Classical Heisenberg spins on the cation lattice of the Th₃P₄ structure type, with J₁, J₂ and J₄

The infinite cation lattice of the Th₃P₄ structure type has sites (1,0,−2), (−2,1,0), (2,3,0), (0,−2,1), (3,0,2), (0,2,3), repeated with periods (4,4,4), (4,−4,4) and (−4,4,4), with metric R² = x² + y² + z². Each site has a classical unit vector S in three dimensions, and H = Σ J Sᵢ·Sⱼ, counting each pair once, with couplings labelled by symmetry class.

class | R² | example | pairs per site
1 | 14 | (−2,1,0) to (0,−2,1) | 4
2 | 20 | (−2,1,0) to (2,3,0) | 2
4 | 46 | (6,1,0) to (0,−2,1) | 4

Bound the ground-state energy per site, E₀, for (J₁, J₂, J₄) = (6, 1, 1), (−3, 1, −1), (8, 3, 2) and (5, 5, 1).

Decimal bounds are rounded outwards (lower ones down, upper ones up). Gaps come from the printed bounds.

The Luttinger–Tisza method relaxes |S| = 1 on every site to ⟨|S|²⟩ = 1 on average. The energy is then a quadratic form in Fourier modes, so E₀ ≥ min λ(k), where λ is the lowest eigenvalue of Λ = ½ Σ J e^(ik·r), summed over the separations r from one sublattice to another. Here k·r = ux + vy + wz, and the sublattices are those of (0,2,3), (2,3,0), (3,0,2), (0,−2,1), (1,0,−2) and (−2,1,0). The nonzero upper entries are
Λ₁₂ = (1/2)J₁(e^(i(2u+v−3w)) + e^(i(−2u−3v+w))) + (1/2)J₄(e^(i(6u−3v+w)) + e^(i(−6u+v−3w)))
Λ₁₃ = (1/2)J₁(e^(i(3u−2v−w)) + e^(i(−u+2v+3w))) + (1/2)J₄(e^(i(3u+6v−w)) + e^(i(−u−6v+3w)))
Λ₁₄ = (1/2)J₂(e^(i(4u+2w)) + e^(i(4v−2w)) + e^(i(−4v−2w)) + e^(i(−4u+2w)))
Λ₁₅ = (1/2)J₁(e^(i(u−2v+3w)) + e^(i(−3u+2v−w))) + (1/2)J₄(e^(i(u+6v+3w)) + e^(i(−3u−6v−w)))
Λ₁₆ = (1/2)J₁(e^(i(2u+3v+w)) + e^(i(−2u−v−3w))) + (1/2)J₄(e^(i(6u−v−3w)) + e^(i(−6u+3v+w)))
Λ₂₃ = (1/2)J₁(e^(i(u−3v+2w)) + e^(i(−3u+v−2w))) + (1/2)J₄(e^(i(u−3v−6w)) + e^(i(−3u+v+6w)))
Λ₂₄ = (1/2)J₁(e^(i(2u−v−3w)) + e^(i(−2u+3v+w))) + (1/2)J₄(e^(i(6u+3v+w)) + e^(i(−6u−v−3w)))
Λ₂₅ = (1/2)J₁(e^(i(3u+v+2w)) + e^(i(−u−3v−2w))) + (1/2)J₄(e^(i(3u+v−6w)) + e^(i(−u−3v+6w)))
Λ₂₆ = (1/2)J₂(e^(i(4u−2v)) + e^(i(2v+4w)) + e^(i(2v−4w)) + e^(i(−4u−2v)))
Λ₃₄ = (1/2)J₁(e^(i(u+2v+3w)) + e^(i(−3u−2v−w))) + (1/2)J₄(e^(i(u−6v+3w)) + e^(i(−3u+6v−w)))
Λ₃₅ = (1/2)J₂(e^(i(2u+4v)) + e^(i(2u−4v)) + e^(i(−2u+4w)) + e^(i(−2u−4w)))
Λ₃₆ = (1/2)J₁(e^(i(3u+v−2w)) + e^(i(−u−3v+2w))) + (1/2)J₄(e^(i(3u+v+6w)) + e^(i(−u−3v−6w)))
Λ₄₅ = (1/2)J₁(e^(i(u+2v−3w)) + e^(i(−3u−2v+w))) + (1/2)J₄(e^(i(u−6v−3w)) + e^(i(−3u+6v+w)))
Λ₄₆ = (1/2)J₁(e^(i(2u−v+3w)) + e^(i(−2u+3v−w))) + (1/2)J₄(e^(i(6u+3v−w)) + e^(i(−6u−v+3w)))
Λ₅₆ = (1/2)J₁(e^(i(u−3v−2w)) + e^(i(−3u+v+2w))) + (1/2)J₄(e^(i(u−3v+6w)) + e^(i(−3u+v−6w)))

Symmetric points of the zone, with some exact eigenvalues, are:
k₁ = (0°, 0°, 0°): 2J₂ − 2J₁ − 2J₄ (×2), −2J₂ (×3), 4J₁ + 2J₂ + 4J₄
k₂ = (45°, 0°, 0°): 0 (×6)
k₃ = (22.5°, 22.5°, 0°)
k₄ = (22.5°, 22.5°, 22.5°): J₁ − J₄ (×4), 2J₄ − 2J₁ (×2)

For (6, 1, 1), in terms of each class's mean C = ⟨Sᵢ·Sⱼ⟩, the energy per site is E = 24C₁ + 2C₂ + 4C₄ ≥ −30. A squared sum of the spins a, b, c, … of a cluster is never negative, and averaging it over the cluster's symmetry images constrains these means. Brackets give the classes of its pairs. Elaborate squares can do better than simple ones, but are listed only where they match the best bound from λ.
On the equilateral triangle a (1,0,−2), b (−2,1,0), c (0,−2,1) [all pairs in class 1], ⟨|a + b + c|²⟩ = 3 + 6C₁, so L₁ = 1 + 2C₁ ≥ 0.
On the tetrahedron a (6,1,0), b (2,3,0), c (3,0,2), d (0,2,3) [ac, bc, bd, cd in class 1; ab in 2; ad in 4], ⟨|a + b + 2c + 2d|²⟩ = 10 + 20C₁ + 2C₂ + 4C₄, so L₂ = 5 + 10C₁ + C₂ + 2C₄ ≥ 0. So E + 12 = 2L₁ + 2L₂ ≥ 0.
In floating point, λ = −12, 0, −9.7399, −10 at the symmetric points. The least found is −12, at k₁.
Coplanar spins at azimuth k·r + φ on the site at r (one φ for each sublattice), with k = (0°, 0°, 0°), φ = (0°, −120°, 120°, 0°, 120°, −120°), all at polar angle 90° (as whenever none is given), have C = (−1/2, 1, −1/2) and E = −12. So E₀ = −12. Relative to the size of the upper bound, the gaps were 150% (bonds) and 0 (squares). The lower bound used only ⟨|S|²⟩ = 1, so it holds for every mode. The uniform mode has eigenvalue 30, so at magnetization M, E ≥ −12 + 42M², and a field h ≥ 84, which adds −hM, saturates the spins.

For (−3, 1, −1), E = −12C₁ + 2C₂ − 4C₄ ≥ −18.
On (6,1,0), (2,3,0), (0,2,3) [bc in 1; ab in 2; ac in 4], ⟨|2c − a − b|²⟩ = 6 − 4C₁ + 2C₂ − 4C₄, so L₃ = 3 − 2C₁ + C₂ − 2C₄ ≥ 0. So E + 14 = 2L₃ + 8(1 − C₁) ≥ 0.
Here λ = −14, 0, −4.8316, −2 at the symmetric points. The least found is −14, at k₁.
Collinear spins with k = (0°, 0°, 0°), φ = (0°, 0°, 0°, 0°, 0°, 0°) have C = (1, 1, 1) and E = −14. So E₀ = −14. The gaps were 29% (bonds) and 0 (squares).

For (8, 3, 2), E = 32C₁ + 6C₂ + 8C₄ ≥ −46.
On the tetrahedron a (1,0,−2), b (−1,4,−2), c (−2,1,0), d (2,3,0) [ac, ad, bc, bd in 1; ab, cd in 2], ⟨|a + b + c + d|²⟩ = 4 + 8C₁ + 4C₂, so L₄ = 1 + 2C₁ + C₂ ≥ 0.
On a (6,1,0), b (0,−2,1), c (3,0,2), d (0,2,3), e (6,−1,4) [ac, bc, cd, ce in 1; ae, bd in 2; ab, ad, be, de in 4], ⟨|a + b + 2c + d + e|²⟩ = 8 + 16C₁ + 4C₂ + 8C₄, so L₅ = 2 + 4C₁ + C₂ + 2C₄ ≥ 0. So E + 16 = 6L₁ + 2L₄ + 4L₅ ≥ 0.
Here λ = −14, 0, −12.8117, −12 at the symmetric points. The least found is −14.2219, at k = (9.4°, 0°, 0°). A grid of N steps along each reciprocal period misses at most B(2π/N)²/8, where B sums bounds on Λ's second derivatives in those phases. With B = 267/8, the grids N = 8, 64, 8192 (refined only where needed, in interval arithmetic) have the least λ = −14.1953, −14.2205, −14.2219, and so prove E₀ ≥ −16.8, −14.261, −14.2220, in 10 s. The eigenvector there would need |S|² = (1.19, 1.19, 0.62, 1.19, 0.62, 1.19) on the sublattices.
Coplanar spins with k = (11.9°, 0°, 0°), φ = (0°, 180°, 90°, 0°, −90°, 180°) have C = (−0.430766, 0.253114, −0.232099) and E ≤ −14.1226. Noncoplanar spins with k = (10.3°, 0°, 0°), φ = (0°, 180°, 90°, 0°, −90°, 180°) and polar angles (108.3°, 108.3°, 50.7°, 108.3°, 50.7°, 108.3°) have C = (−0.462956, 0.539152, −0.323686) and E ≤ −14.1691. So −14.2220 ≤ E₀ ≤ −14.1691. The gaps were 225% (bonds), 13% (squares) and 0.37% (Luttinger–Tisza).

For (5, 5, 1), E = 20C₁ + 10C₂ + 4C₄ ≥ −34.
On the sites of L₅, L₆ = ⟨|a + b + c + d + e|²⟩ = 5 + 8C₁ + 4C₂ + 8C₄ ≥ 0. So E + 21/2 = 8L₄ + (1/2)L₆ ≥ 0.
Here λ = −10, 0, −8.6289, −8 at the symmetric points. The least found is −10.3152, at k = (9.2°, 9.2°, 0°). With B = 189/8, the grids N = 8, 64, 8192 have the least λ = −10.2984, −10.3151, −10.31518, and so prove E₀ ≥ −12.2, −10.344, −10.3152, in 30 s. The eigenvector there would need |S|² in about the ratio 0.13 : 1 : 1 : 0.13 : 1 : 1 on the sublattices.
Collinear spins with k = (0°, 0°, 0°), φ = (0°, 0°, 180°, 180°, 0°, 180°) have C = (0, −1, 0) and E = −10. Noncoplanar spins with k = (0°, 9.4°, 9.4°), φ = (0°, −159.1°, 100.5°, −159.1°, 100.5°, 0°) and polar angles (90°, 90°, 157.7°, 90°, 22.3°, 90°) have C = (−0.11148, −0.76770, −0.07951) and E ≤ −10.2246. So −10.3152 ≤ E₀ ≤ −10.2246. The gaps were 233% (bonds), 2.7% (squares) and 0.89% (Luttinger–Tisza).